Three electrons on a ring with a barrier

Three electrons (ħ = m = 1) move in the continuum on a ring of circumference 16, with −8 ≤ x ≤ 8, in the potential v(x) = 0.5χ[−0.5, 0.5], where χ is 1 on its interval and 0 elsewhere. They have the softened Coulomb repulsion w(r) = 1/√(r² + 1) along the chord r = (16/π)|sin(πΔx/16)|. E is the lowest doublet without flux. What does a flux Φ of half a quantum do?

Bounds, including those on w and one-electron levels, are rounded outwards (lower ones down, upper ones up). Gaps come from the printed numbers.

The lowest one-electron levels are:
Φ | orbital | free wavenumber | energy to first order in v | certified at least
0 | 1 | 0 | 0 + 0.031 | 0.013
0 | 2, 3 | ±(1/8)π | 0.077 + 0.031 ± 0.030 | 0.077, 0.125
0 | 4, 5 | ±(1/4)π | 0.308 + 0.031 ± 0.028 | 0.311, 0.367
½ | 1, 2 | ±(1/16)π | 0.019 + 0.031 ± 0.031 | 0.019, 0.054
½ | 3, 4 | ±(3/16)π | 0.173 + 0.031 ± 0.029 | 0.175, 0.229
Dropping w gives E ≥ 2 × 0.013 + 0.077 = 0.103, and w ≥ w(16/π) ≥ 0.192 for each of three pairs raises that to 0.679.

A preliminary trial state gives E ≤ 0.98. Bazley's inequality w ≥ P[P(w + c)⁻¹P]⁻¹P − c holds for any projection P and shift c > 0. If P keeps the orbital products with energy under the cutoff 0.98 + 3c, all others stay at or above 0.98, and a finite matrix gives the bound. Projected singly, the pairs in the orbitals (1,1,2), even or odd under exchange, would trade means for harmonic means:
pair | number | ⟨w⟩ | 1/⟨1/(w + 0.2)⟩ − 0.2
(1,1) even | 1 | 0.410 | 0.339
(1,2) odd | 1.5 | 0.377 − 0.139 ≈ 0.238 | 0.230
(1,2) even | 0.5 | 0.377 + 0.139 ≈ 0.516 | 0.437
First order is about 0.103 + 0.410 + 1.5 × 0.238 + 0.5 × 0.516 ≈ 1.128. The cutoff 1.58 keeps 120 doublets and gives 0.972. The best trial state's main configurations in the first eight orbitals have these uncertified weights.
orbitals | energy | in that matrix's lowest state | in the best trial state
(1,1,2) | 2 × 0.013 + 0.077 = 0.103 | 0.6507 | 0.6480
(2,3,3) | 0.077 + 2 × 0.125 = 0.327 | 0.1140 | 0.1146
(1,2,3) | 0.013 + 0.077 + 0.125 = 0.215 | 0.1037 | 0.1038
(1,3,4) | 0.013 + 0.125 + 0.311 = 0.449 | 0.0388 | 0.0392
(1,2,5) | 0.013 + 0.077 + 0.367 = 0.457 | 0.0366 | 0.0370
(1,1,4) | 2 × 0.013 + 0.311 = 0.337 | 0.0266 | 0.0268
(2,3,5) | 0.077 + 0.125 + 0.367 = 0.569 | 0.0075 | 0.0076
all others | – | 0.0221 | 0.0230

Rayleigh–Ritz gives upper bounds, and gaps are relative to w's effect, 0.870.
c | cutoff | states | lower | upper | gap | time
0.2 | 1.58 | 120 | 0.97260 | 0.97328 | 0.078% | 0.12 s
0.7 | 3.08 | 336 | 0.97297 | 0.97309 | 0.014% | 0.19 s
2 | 6.98 | 1176 | 0.9730430 | 0.9730512 | 0.00094% | 2.0 s
So 0.9730430 ≤ E ≤ 0.9730512. The trial state has ⟨Σw⟩ ≈ 0.780 and largest natural occupations 1.567, 0.963, 0.387, 0.050.

The same method encloses the other states.
state | bound without w | main orbitals and weight | lower | upper | minus E
lowest quartet at Φ = 0 | 0.215 | (1,2,3), 97% | 0.9780291 | 0.9780345 | [0.0049779, 0.0049915]
lowest doublet at Φ = ½ | 0.092 | (1,1,2), 65% | 0.9608988 | 0.9609076 | [−0.0121524, −0.0121354]
lowest quartet at Φ = ½ | 0.248 | (1,2,3), 96% | 1.0072526 | 1.0072568 | [0.0342014, 0.0342138]
The flux lowers the ground state by between 0.0121354 and 0.0121524. The ground state is a doublet at both fluxes.

Other repulsions give:
w | ground state at Φ = 0 | at Φ = ½ | shift
0.1/√(r² + 1) | doublet [0.20456, 0.20457] | doublet [0.19349, 0.19350] | [−0.01108, −0.01106]
0.25/√(r² + 1) | doublet [0.34676, 0.34678] | doublet [0.33580, 0.33583] | [−0.01098, −0.01093]
0.5/√(r² + 1) | doublet [0.56764, 0.56772] | doublet [0.55637, 0.55645] | [−0.01135, −0.01119]
1.5/√(r² + 1) | quartet [1.34856, 1.34858] | doublet [1.34240, 1.34244] | [−0.00618, −0.00612]